Weighted cluster bounds for the Hubbard model on the zigzag ladder at n = 1

Spin-½ electrons move on an infinite one-dimensional lattice. The bonds are of two types:
  α (first neighbours): j–(j+1), with t = 1
  β (second neighbours): j–(j+2), with t = 0.5
Each site has four bonds.

  H = −Σ_bonds t T_ij + Σ_sites U d_i,

with T_ij = Σ_σ (c†_iσ c_jσ + h.c.), n_i = n_i↑ + n_i↓ and d_i = n_i↑ n_i↓. Here U = 12. There is n = 1 electron per site, and e is the ground-state energy per site. How well do clusters of 2 to 8 sites, and stars, bound e from below?

Bounds are rounded outwards (lower ones down, upper ones up), and levels are rounded down unless marked “about”. Unless stated otherwise, gaps and percentages come from the printed numbers.

Single bonds. Sharing each site's terms equally among its bonds writes H − μ Σ n_i, with μ = 1, as a sum of two-site operators h.
  α, 1 per cell: h = −T_12 + 3(d_1 + d_2) − 0.25(n_1 + n_2). Its covalent and even ionic singlets form [[−0.5, −2], [−2, 2.5]]. With N = 0 to 4 electrons the lowest levels are 0, −1.25, −1.5, 1.25 and 5.
  β, 1 per cell: h = −0.5 T_12 + 3(d_1 + d_2) − 0.25(n_1 + n_2). Its covalent and even ionic singlets form [[−0.5, −1], [−1, 2.5]]. The levels are 0, −0.75, 1 − 0.5√13 ≥ −0.8028, 1.75 and 5.
A cell has ⟨Σ n_i⟩ = 1, so e ≥ −1.5 − 0.8028 + 1 = −1.3028.

Stars. Give each site its own terms, with μ = 6, and half of each of its bonds. Its neighbours then enter through a single orbital 2, with hopping ½√(Σt²).
  Σt² = 2 × 1² + 2 × 0.5², so h = −√0.625 T_12 + 12 d_1 − 6 n_1, with lowest levels 0, −3 − 0.25√154 ≥ −6.1025, −3 − 0.5√46 ≥ −6.3912, −3 − 0.25√154 ≥ −6.1025 and 0 for N = 0 to 4.
So e ≥ −6.3912 + 6 = −0.3912.

Upper bounds come from trial states. Uncorrelated sites, filled at random so as to minimize just the on-site terms, have energy 0. A Hartree–Fock state in a doubled cell (local spins up to 0.49, hardly any net spin) gives e ≤ −0.16550. Matrix-product states of bond dimension 16, 40 and 100 give e ≤ −0.22992, −0.23040 and −0.23044. A gap is the distance from a lower bound to −0.23044, relative to the energy 0.23044 gained over the uncorrelated sites.

Anderson's clusters. Averaging a ground state over the lattice's symmetries keeps its energy and gives equivalent terms equal means. So if a cluster operator h has the same total coefficient, for each type of term, as one cell of H − μ Σ n_i, then e − μ = ⟨h⟩, which is at least the lowest level λ of h over all sectors of particle number and Sᶻ. Each bound has its own best μ, and a cluster's means refer to a mixture of the lowest states of h with the right density. The table gives the lower bound on e when each total is shared equally, and when the shares are optimized.
row | sites | shape | bonds | largest sector | equal weights | optimized | gap | seconds
(a) | 0 1 2 | triangle | 2α 1β | 9 | −0.35832 | −0.35832 | 55% | <0.1
(b) | 0 1 2 3 | two triangles | 3α 2β | 36 | −0.35170 | −0.25211 | 9.4% | <0.1
(c) | 0 1 2 3 4 | three triangles | 4α 3β | 100 | −0.30181 | −0.24198 | 5.0% | 0.1
(d) | 0 1 2 3 4 5 | four triangles | 5α 4β | 400 | −0.29819 | −0.23841 | 3.5% | 0.4
(e) | 0 1 2 3 4 5 6 | five triangles | 6α 5β | 1225 | −0.27909 | −0.23511 | 2.0% | 1
(f) | 0 1 2 3 4 5 6 7 | six triangles | 7α 6β | 4900 | −0.27759 | −0.23450 | 1.8% | 10
Optimized, (b) with 4 sites beats every equal-weight row.

Number the sites as listed, from 1. Row (b) has bonds α 12 23 34, β 13 24. Its optimized weights, at μ = 6.56, round to
  h = −0.5(T_12 + T_34)/2 − 0.5 T_23 − 0.5(T_13 + T_24)/2 + 0.32(d_1 + d_4)/2 + 11.68(d_2 + d_3)/2 − 0.06(n_1 + n_4)/2 − 6.5(n_2 + n_3)/2.
With 0, 1, 2, … electrons the lowest levels are about 0.00, −3.82, −6.781, −6.809, −6.812, −6.69, −6.52, −4.21, −1.12. The proved minimum gives e ≥ −6.81218 + 6.56 = −0.25218. A separate certificate, not shown, has less rounded coefficients, and its own minimum over all particle numbers gives −0.25211.

Row (c) has bonds α 12 23 34 45, β 13 24 35. Its optimized weights, at μ = 6.55, round to
  h = −0.28(T_12 + T_45)/2 − 0.72(T_23 + T_34)/2 − 0.26(T_13 + T_35)/2 − 0.24 T_24 + 0.09(d_1 + d_5)/2 + 6.48(d_2 + d_4)/2 + 5.43 d_3 − 0.04(n_1 + n_5)/2 − 3.54(n_2 + n_4)/2 − 2.97 n_3.
The levels are about 0.00, −3.21, −5.35, −6.73, −6.787, −6.792, −6.760, −6.70, −5.47, −3.75, −1.10. The proved minimum gives e ≥ −6.79199 + 6.55 = −0.24199. A separate certificate with less rounded coefficients gives −0.24198.

Row (d) has bonds α 12 23 34 45 56, β 13 24 35 46. Its optimized weights, at μ = 6.56, round to
  h = −0.16(T_12 + T_56)/2 − 0.5(T_23 + T_45)/2 − 0.34 T_34 − 0.19(T_13 + T_46)/2 − 0.31(T_24 + T_35)/2 + 0.01(d_1 + d_6)/2 + 3.78(d_2 + d_5)/2 + 8.21(d_3 + d_4)/2 − 0.01(n_1 + n_6)/2 − 2.1(n_2 + n_5)/2 − 4.45(n_3 + n_4)/2.
The levels are about 0.00, −2.67, −4.78, −5.82, −6.791, −6.793, −6.798, −6.791, −6.785, −5.98, −5.09, −3.35, −1.12. The proved minimum gives e ≥ −6.79843 + 6.56 = −0.23843. A separate certificate with less rounded coefficients gives −0.23841.

Row (e) has bonds α 12 23 34 45 56 67, β 13 24 35 46 57. In its certificate, at μ = 6.501, h is the sum over rows of the coefficient times the average of the operators.
operators | equal share | mean at equal shares (uncertified) | optimized coefficient, rounded
T_ij on α bonds, total −1:
  T_12, T_67 | 1/3 | 0.66 | −0.114
  T_23, T_56 | 1/3 | 0.37 | −0.349
  T_34, T_45 | 1/3 | 0.52 | −0.537
T_ij on β bonds, total −0.5:
  T_13, T_57 | 2/5 | 0.03 | −0.116
  T_24, T_46 | 2/5 | 0.07 | −0.242
  T_35 | 1/5 | 0.02 | −0.142
d_i, total 12:
  d_1, d_7 | 2/7 | 0.02 | −0.008
  d_2, d_6 | 2/7 | 0.02 | 2.659
  d_3, d_5 | 2/7 | 0.02 | 5.728
  d_4 | 1/7 | 0.02 | 3.621
n_i, total −6.501:
  n_1, n_7 | 2/7 | 1.00 | −0.001
  n_2, n_6 | 2/7 | 1.00 | −1.448
  n_3, n_5 | 2/7 | 1.00 | −3.103
  n_4 | 1/7 | 1.00 | −1.949
The levels are about 0.00, −2.26, −4.05, −5.32, −6.07, −6.728, −6.736, −6.736, −6.736, −6.731, −6.13, −5.51, −4.37, −2.88, −1.00. The proved minimum gives e ≥ −6.73639 + 6.501 = −0.23539. A separate certificate with less rounded coefficients gives −0.23511. Equal weights let ⟨T_12⟩ exceed ⟨T_23⟩ by 0.29, and the optimum brings both to about 0.44.

Reweighting (e) gains 0.04398, or 90% of its gap at equal weights. By the unrounded bounds of separate runs, reweighting only T_ij gives 11% of that gain, only d_i gives 4% and only n_i gives 1%. Reweighting all but T_ij gives 45%, all but d_i gives 12% and all but n_i gives 34%.

The gap 0.00467 of (e) splits among the terms of H by the difference of their uncertified means:
term | coefficient per site | mean in the bound | in the best trial state | part of the gap
T_ij on α bonds | −1 | 0.44427 | 0.43473 | 0.00954
T_ij on β bonds | −0.5 | 0.02715 | 0.02541 | 0.00087
d_i | 12 | 0.01856 | 0.01808 | −0.00576
These approximate parts add up to 0.00465.

Result: −0.23450 ≤ e ≤ −0.23044, a gap of 1.8%. The lower bound comes from row (f), by a separate certificate that is not shown. The best mean-field energy found, −0.16550, is too high by 0.06494 to 0.06900.